# Turning a rounded numerical certificate into a proof: 4 electrons in 4 orbitals of thioacetaldehyde with its C2–S bond stretched to 1.90 Å

Thioacetaldehyde (C₂H₄S, SMILES CC=S, with its heavy atoms numbered from the left), with its C2–S bond stretched from 1.61 to 1.90 Å. Its heavy atoms lie in the xy plane. We keep 4 electrons in 4 localized RHF/6-31G* orbitals, and freeze the other 28. Filled in the mean field: 1 = σ(C2–S), 2 = p(S). Empty: 3 = πz*(C2–S), 4 = σ*(C2–S). Only the repulsion integrals that round to at least 20 millihartree in size are kept, and the mean field of the others is included in h.

H = Σ h_pq E_pq + ½ Σ (pq|rs) (E_pq E_rs − δ_qr E_ps), where E_pq = a†_p↑ a_q↑ + a†_p↓ a_q↓. It is defined by these rounded integrals, in millihartree, with h_pq = h_qp and (pq|rs) = (qp|rs) = (rs|pq). Any others are zero.
h11 = −2022, h22 = −1528, h33 = −1347, h44 = −1342, h12 = 3, h14 = 74
(11|11) = 610, (11|22) = 363, (11|33) = 443, (11|44) = 512, (22|22) = 459, (22|33) = 289, (22|44) = 379, (33|33) = 480, (33|44) = 411, (44|44) = 486
(13|13) = 27, (14|14) = 130, (24|24) = 20, (34|34) = 26
(11|14) = 66, (22|14) = −70, (33|14) = 89, (44|14) = 29
(13|34) = 20

Proved bounds are rounded outwards, and the gaps between them come from the printed numbers. Means, estimates and other approximate numbers below are rounded one at a time, so a list of them can miss its exact total in the last digit, and one that shows as zero may just be small.

Let E be the lowest energy of 4 electrons with total spin 0. A numerical solver can find a sum of squares that nearly equals H − L, but its output is inexact, so it proves nothing as it stands. The aim is to repair it while giving up as little of L as possible. We keep very few digits here, so that the cost of each step shows.

## A trial state

H is small enough to diagonalize numerically, so we use the ground state and its energy to choose a short trial state, allowing up to nine configurations and 30 determinants in all. For an upper bound, mix these configurations, where |2200⟩ means a†_1↑ a†_1↓ a†_2↑ a†_2↓ acting on the vacuum, and so on:
φ1 = |2200⟩
φ2 = |0202⟩
φ3 = |0220⟩
φ4 = |2002⟩
The determinant |2200⟩ has the energy −2·2022 − 2·1528 + 610 + 459 + 4·363 = −4579. By the Slater–Condon rules, the lower triangle of ⟨φi|H + 4579|φj⟩ is
φ1: 0
φ2: 130, 1260
φ3: 27, 26, 924
φ4: 20, 0, 0, 735
Take ψ = 50 φ1 − 5 φ2 − φ3 − φ4. Then ⟨ψ|H + 4579|ψ⟩ = −36281 and ⟨ψ|ψ⟩ = 2527, so E ≤ −4579 − 36281/2527 ≤ −4593.3.

## The solver's answer

Let e_pqrs = E_pq E_rs − δ_qr E_ps, n_p = E_pp and T_pq = E_pq + E_qp, with numbers in place of subscripts, as in e1123, let N count the electrons, and let S² be the square of their total spin. P_pp = a_p↓ a_p↑ and P_pq = a_q↓ a_p↑ + a_p↓ a_q↑ remove singlet pairs. R_pq = (√2 a_q↑ a_p↑, a_q↓ a_p↑ + a_q↑ a_p↓, √2 a_q↓ a_p↓) removes a triplet pair. S_pq = ½ a_p† σ a_q, with σ the Pauli matrices, is a spin vector. Products of vectors are summed over their components. We give the solver a small penalty, refined over three runs, that favours using fewer operators. Here we let the solver use only one-electron operators and the P and R. The solver says that H − L ≈ Σ G_XY X†Y + Z, with L = −4595.1, where
Z = (N − 4)(−1149 + 334 n1 + 120 n2 + 134 n3 + 287 n4 − T12 + 8 T14) − 606 S²
vanishes on the states in question. G should be positive semidefinite, which would make the first part a sum of squares. It has these blocks, shown by their lower triangles.

Block 1:
P11: 5
P22: 2, 1
P33: 19, 0, 294
P44: 41, 20, 54, 363
P14: 1, 0, 9, 5, 0

Block 2:
R13: 0
R23: 1, 30

Block 3:
n1: 45
E14: 71, 268
n2: −45, −71, 45
E24: 0, −1, 0, 0
n3: 5, 46, −5, 0, 10
E41: 8, 28, −7, 0, 5, 3
n4: 19, 25, −19, 0, 1, 3, 8

Block 4:
E13: 82
E31: 4, 0
E34: 6, 0, 2
E43: −18, −1, −5, 14

Block 5:
S11: 709
S12: 1, 1
S14: 33, 1, 204
S21: −2, 1, 0, 4
S22: 605, 1, 0, −2, 521
S24: 0, 0, −1, 1, 0, 0
S33: 656, 0, −69, −2, 577, 1, 675
S41: −4, 0, −22, 0, 0, 0, 7, 2
S44: 696, 1, 17, −2, 586, 1, 585, −1, 919

Block 6:
S13: 21
S31: −1, 0
S34: −9, 0, 4
S43: −30, 1, 13, 42

## What is wrong with it

First, the identity isn't exact. To find the error ε = H − L − Z − Σ G X†Y, put everything in normal order, using
P_pr†P_qs = e_pqrs + e_psrq, halved for each P with two equal indices
R_pr†R_qs = e_pqrs − e_psrq
E_qp†E_rs = e_pqrs + δ_qr E_ps
S_qp†S_rs = ¾ δ_qr E_ps − ¼ e_pqrs − ½ e_psrq
An operator and its adjoint have the same mean in a real state, so we count them together. For example, here are a few coefficients in H, less those in Z and in each block that has them:
e1133: 443 − 771 − 10 + 328 + 10.5 = 0.5
e1422: −140 − 16 + 156 + 1 = 1
e1433: 178 − 16 − 102 − 31 − 30 = −1
e2222: 229.5 − 574.5 − 0.5 − 45 + 390.75 = 0.25
e3443: 26 − 606 − 16 + 585 + 11.5 = 0.5
Altogether,
ε = −0.9 − 0.75 E11 + 1.5 E12 − 1.5 E14 − E22 − 1.5 E24 − E33 − 0.75 E44 + 0.75 e1111 + 0.5 e1112 − 0.5 e1114 + e1122 + e1124 + 0.5 e1133 + e1144 − 0.5 e1212 + 0.25 e1221 + 0.5 e1222 + 0.5 e1224 − e1233 + 0.5 e1241 + 0.5 e1244 − 1.5 e1313 + 0.25 e1331 − e1334 + e1422 − e1433 + 0.5 e1441 + 0.5 e1442 + 0.25 e2222 + 0.5 e2233 + e2332 + e2334 + 0.5 e2433 + 1.5 e2444 + 0.75 e3333 + 0.5 e3344 + 1.5 e3434 + 0.5 e3443 + 1.25 e4444

Second, an optimal G has eigenvalues at zero, and rounding pushes some of them below it. The blocks' lowest eigenvalues, rounded down and checked exactly, are −0.43, −0.04, −0.79, −0.38, −0.82 and −0.43.

## The crudest repair

The mean of each E is at most 2 in size, and that of each e at most 4. Adding up the sizes of the coefficients gives ε ≥ −0.9 − 2·8 − 4·24 = −112.9. A block whose lowest eigenvalue is −η is at least −η Σ X†X, and each X†X is at most its largest eigenvalue:
block 1: Σ X†X ≤ 1 + 1 + 1 + 1 + 2 = 6
block 2: Σ X†X ≤ 6 + 6 = 12
block 3: Σ X†X ≤ 4 + 2 + 4 + 2 + 4 + 2 + 4 = 22
block 4: Σ X†X ≤ 2 + 2 + 2 + 2 = 8
block 5: Σ X†X ≤ 0.75 + 1.5 + 1.5 + 1.5 + 0.75 + 1.5 + 0.75 + 1.5 + 0.75 = 10.5
block 6: Σ X†X ≤ 1.5 + 1.5 + 1.5 + 1.5 = 6
So E ≥ −4595.1 − 112.9 − 6·0.43 − 12·0.04 − 22·0.79 − 8·0.38 − 10.5·0.82 − 6·0.43 = −4742.67.

## Using the number of pairs

That allows every term of ε to be as bad as the limits of 2 and 4 permit, all at once, although its mean in ψ is only about 1.1. A better way is to treat ε like a Hamiltonian. For a fixed number of particles it is a constant plus a sum over pairs, with its one-particle part shared among each particle's partners. So it is at least that constant, plus the number of singlet pairs times the lowest singlet eigenvalue of that two-particle matrix, and the same for triplets. Here the electrons form 3 singlet and 3 triplet pairs, and the 4 holes 3 and 3. With the eigenvalues rounded down,
by electrons, ε ≥ −0.9 − 3·1.65 − 3·1.56 = −10.53
by holes, ε ≥ 7.1 − 3·2.93 − 3·2.44 = −9.01

The same method applies to the sum of the terms −η Σ X†X, whose mean in ψ is about −11.4. By electrons, it is at least −3·4.23 − 3·1.69 = −17.76. By holes, it is at least −15.7 − 3·1.04 + 3·0.35 = −17.77. So E ≥ −4595.1 − 9.01 − 17.76 = −4621.87.

## Letting the pair blocks absorb the errors

An error only matters in the directions where G is nearly zero. Elsewhere G can absorb it for nothing. The blocks of P and R are themselves a two-particle matrix for electrons, and those of their adjoints are one for holes. So add ε, and the terms −η Σ X†X of all the other blocks, to one of these before taking its lowest eigenvalues.
With blocks 1 and 2, by electrons, the sum is at least −0.9 − 3·3.84 − 3·2.29 = −19.29.
So E ≥ −4595.1 − 19.29 = −4614.39.

## Raising only the cheap diagonal entries

Adding η to every diagonal entry of a block costs η times the mean of Σ X†X. It may be cheaper to raise only the entries that its negative directions need, and among those to prefer an X†X with a small mean in ψ.
In block 3 the means are about 3.96, 0.02, 4.00, 0.00, 0.00, 1.98 and 0.04. Adding 0.8 for n2, 0.2 for E24, 0.9 for n3, 1.5 for E41 and 0.5 for n4 makes it positive.
In block 4 the means are about 0.00, 1.98, 0.02 and 0.00. Adding 0.3 for E31 and 1 for E34 makes it positive.
In block 5 the means are about 0.00, 0.02, 0.01, 0.00, 0.00, 0.00, 0.00, 1.48 and 0.00. Adding 0.9 for S11, 0.5 for S22, 1.2 for S24, 1.2 for S33 and 0.6 for S41 makes it positive.
In block 6 the means are about 0.00, 1.48, 0.02 and 0.00. Adding 1.1 for S13, 0.3 for S31 and 0.8 for S34 makes it positive.
With these in place of the terms in η, the sum by electrons is at least −0.9 − 3·3.34 − 3·1.79 = −16.29. So E ≥ −4595.1 − 16.29 = −4611.39.

## Writing out the squares instead

Another way to make a block positive is to write it as explicit squares. Complete the square on its largest diagonal entry, round the coefficients, and repeat until only rounding errors are left. Squares are positive however they are rounded, and what is left of the block joins ε.
block 3: 268|E14 + 0.26 n1 − 0.26 n2 + 0.17 n3 + 0.1 E41 + 0.09 n4|² + 26.9|n1 − n2 − 0.25 n3 + 0.04 E41 + 0.47 n4|²
block 4: 82|E13 + 0.05 E31 + 0.07 E34 − 0.22 E43|² + 10|E43 − 0.01 E31 − 0.37 E34|²
block 5: 919|S44 + 0.76 S11 + 0.02 S14 + 0.64 S22 + 0.64 S33|² + 299|S33 + 0.7 S11 − 0.27 S14 − 0.01 S21 + 0.67 S22 + 0.02 S41|² + 182|S14 + 0.42 S11 + 0.01 S12 + 0.23 S22 − 0.01 S24 − 0.11 S41|² + 3.97|S21 + 0.02 S11 + 0.25 S12 + 0.25 S24 + 0.02 S41|²
block 6: 42|S43 − 0.71 S13 + 0.02 S31 + 0.31 S34|²
With no terms in η, the sum by electrons is then at least −0.9 − 3·1.23 − 3·3.1 = −13.89. So E ≥ −4595.1 − 13.89 = −4608.99.

## What each repair costs

| repair | loss from L, in millihartree |
| --- | --- |
| adding up the sizes | 148 |
| counting pairs | 26.8 |
| absorbing the errors | 19.3 |
| raising only the cheap entries | 16.3 |
| writing out the squares | 13.9 |

## Result

So, rounding outwards, −4609.0 ≤ E ≤ −4593.3 is proved for this Hamiltonian. The window is 15.7 millihartree wide. Diagonalizing in floating point gives E ≈ −4593.5, which isn't part of the proof.

# The same method for two empty orbitals and two lone pairs of thioacetaldehyde with its C2–S bond stretched to 3.90 Å

Thioacetaldehyde (C₂H₄S, SMILES CC=S, with its heavy atoms numbered from the left), with its C2–S bond stretched from 1.61 to 3.90 Å. Its heavy atoms lie in the xy plane. We keep 4 electrons in 4 localized RHF/6-31G* orbitals, and freeze the other 28. Filled in the mean field: 1 = sp(C2), 2 = p(S). Empty: 3 = pz(C2), 4 = p′(S). Only the repulsion integrals that round to at least 20 millihartree in size are kept, and the mean field of the others is included in h.

H = Σ h_pq E_pq + ½ Σ (pq|rs) (E_pq E_rs − δ_qr E_ps), where E_pq = a†_p↑ a_q↑ + a†_p↓ a_q↓. It is defined by these rounded integrals, in millihartree, with h_pq = h_qp and (pq|rs) = (qp|rs) = (rs|pq). Any others are zero.
h11 = −1351, h22 = −1155, h33 = −1109, h44 = −1183, h14 = −4
(11|11) = 627, (11|22) = 153, (11|33) = 531, (11|44) = 170, (22|22) = 471, (22|33) = 131, (22|44) = 419, (33|33) = 605, (33|44) = 144, (44|44) = 471
(13|13) = 66, (24|24) = 26
(11|14) = 48, (22|14) = −22, (33|14) = 42, (44|14) = −25

Let E be the lowest energy of 4 electrons with total spin 1.

## A trial state

H is small enough to diagonalize numerically, so we use the ground state and its energy to choose a short trial state, allowing up to nine configurations and 30 determinants in all. For an upper bound, mix these configurations, where |2↑0↑⟩ means a†_1↑ a†_1↓ a†_2↑ a†_4↑ acting on the vacuum, and so on:
φ1 = |2↑0↑⟩
φ2 = |0↑2↑⟩
The determinant |2↑0↑⟩ has the energy −2·1351 − 1155 − 1183 + 627 + 2·153 + 2·170 + 419 − 26 = −3374. By the Slater–Condon rules, the lower triangle of ⟨φi|H + 3374|φj⟩ is
φ1: 0
φ2: 66, 366
Take ψ = 50 φ1 − 9 φ2. Then ⟨ψ|H + 3374|ψ⟩ = −29754 and ⟨ψ|ψ⟩ = 2581, so E ≤ −3374 − 29754/2581 ≤ −3385.5.

## The solver's answer

Here we let the solver use only one-electron operators and the P and R. The solver says that H − L ≈ Σ G_XY X†Y + Z, with L = −3396.9, where
Z = (N − 4)(−850 + 204 n1 + 140 n2 + 126 n3 + 153 n4 + 8 T14) + 2(S² − 2)
vanishes on the states in question. G should be positive semidefinite, which would make the first part a sum of squares. It has these blocks, shown by their lower triangles.

Block 1:
P11: 11
P33: 58, 300
P14: 0, 1, 0

Block 2:
P13: 43
P34: 8, 2

Block 3:
P23: 1

Block 4:
n1: 106
E14: 29, 8
n2: −95, −23, 97
n3: 80, 22, −68, 60
E41: 8, 2, −6, 6, 1
n4: −86, −25, 63, −68, −7, 84

Block 5:
E12: 2

Block 6:
E13: 24
E31: 4, 1
E43: −5, −1, 1

Block 7:
E24: 15
E42: 13, 13

Block 8:
S11: 1
S14: −5, 27
S22: 0, 0, 0
S33: −1, 5, −1, 43
S41: −1, 3, 0, 1, 0
S44: 0, 1, 0, 1, 0, 0

## What is wrong with it

First, the identity isn't exact.
For example, here are a few coefficients in H, less those in Z and in each block that has them:
e1144: 170 − 356 + 172 + 13.5 = −0.5
e1331: 66 + 2 − 43 − 25 − 1 = −1
e2233: 131 − 265 − 1 + 136 − 0.5 = 0.5
e3333: 302.5 − 124.5 − 150 − 60 + 32.25 = 0.25
e3344: 144 − 278 − 2 + 136 + 0.5 = 0.5
Altogether,
ε = 0.9 + 0.75 E11 + 3.5 E14 + 1.5 E22 + 0.25 E33 − 2.75 E44 + 0.25 e1111 − 3 e1114 − 1.5 e1133 − 0.5 e1144 − e1331 + 0.5 e1414 − 2 e1422 − e1433 − 0.25 e1441 − 0.5 e1444 + 0.5 e2233 + e2244 + 0.25 e3333 + 0.5 e3344

Second, an optimal G has eigenvalues at zero, and rounding pushes some of them below it. The blocks' lowest eigenvalues, rounded down and checked exactly, are −0.32, 0.49, 1, −1.02, 2, −0.11, 0.96 and −0.63.

## The crudest repair

Adding up the sizes of the coefficients gives ε ≥ 0.9 − 2·8.75 − 4·12.75 = −67.6. A block whose lowest eigenvalue is −η is at least −η Σ X†X, and each X†X is at most its largest eigenvalue:
block 1: Σ X†X ≤ 1 + 1 + 2 = 4
block 4: Σ X†X ≤ 4 + 2 + 4 + 4 + 2 + 4 = 20
block 6: Σ X†X ≤ 2 + 2 + 2 = 6
block 8: Σ X†X ≤ 0.75 + 1.5 + 0.75 + 0.75 + 1.5 + 0.75 = 6
So E ≥ −3396.9 − 67.6 − 4·0.32 − 20·1.02 − 6·0.11 − 6·0.63 = −3490.62.

## Using the number of pairs

That allows every term of ε to be as bad as the limits of 2 and 4 permit, all at once, although its mean in ψ is only about 2.0. A better way is to treat ε like a Hamiltonian. Here the electrons form 2 singlet and 4 triplet pairs, and the 4 holes 2 and 4. With the eigenvalues rounded down,
by electrons, ε ≥ 0.9 − 2·2.56 − 4·0.92 = −7.9
by holes, ε ≥ 3.9 − 2·3 − 4·1.25 = −7.1

The same method applies to the sum of the terms −η Σ X†X, whose mean in ψ is about −9.4. By electrons, it is at least −2·3.77 − 4·1.53 = −13.66. By holes, it is at least −17.6 − 2·0.76 + 4·1.29 = −13.96. So E ≥ −3396.9 − 7.1 − 13.66 = −3417.66.

## Letting the pair blocks absorb the errors

The blocks of P and R are themselves a two-particle matrix for electrons, and those of their adjoints are one for holes. So add ε, and the terms −η Σ X†X of all the other blocks, to one of these before taking its lowest eigenvalues.
With blocks 1, 2 and 3, by electrons, the sum is at least 0.9 − 2·5.81 − 4·1.82 = −18.
So E ≥ −3396.9 − 18 = −3414.9.

## Raising only the cheap diagonal entries

In block 4 the means are about 3.87, 0.03, 1.00, 0.13, 0.97 and 1.00. Adding 0.9 for n1, 4 for E14, 0.8 for n2, 0.9 for n3 and 0.4 for E41 makes it positive.
In block 6 the means are about 0.06, 1.94 and 0.03. Adding 0.2 for E43 makes it positive.
In block 8 the means are about 0.00, 0.02, 0.75, 0.00, 0.73 and 0.75. Adding 0.6 for S11, 0.1 for S22, 0.7 for S41 and 0.2 for S44 makes it positive.
With these in place of the terms in η, the sum by electrons is at least 0.9 − 2·7.92 − 4·1.9 = −22.54. So E ≥ −3396.9 − 22.54 = −3419.44.

## Writing out the squares instead

block 4: 106|n1 + 0.27 E14 − 0.9 n2 + 0.75 n3 + 0.08 E41 − 0.81 n4|² + 14.5|n4 − 0.13 E14 − 0.99 n2 − 0.25 n3 − 0.01 E41|²
block 6: 24|E13 + 0.17 E31 − 0.21 E43|²
block 8: 43|S33 − 0.02 S11 + 0.12 S14 − 0.02 S22 + 0.02 S41 + 0.02 S44|² + 26.4|S14 − 0.19 S11 + 0.11 S41 + 0.03 S44|²
With no terms in η, the sum by electrons is then at least 0.9 − 2·7.18 − 4·2.01 = −21.5. So E ≥ −3396.9 − 21.5 = −3418.4.

## What each repair costs

| repair | loss from L, in millihartree |
| --- | --- |
| adding up the sizes | 93.7 |
| counting pairs | 20.8 |
| absorbing the errors | 18.0 |
| raising only the cheap entries | 22.5 |
| writing out the squares | 21.5 |

## Result

So −3414.9 ≤ E ≤ −3385.5 is proved for this Hamiltonian. The window is 29.4 millihartree wide. Diagonalizing in floating point gives E ≈ −3385.7, which isn't part of the proof.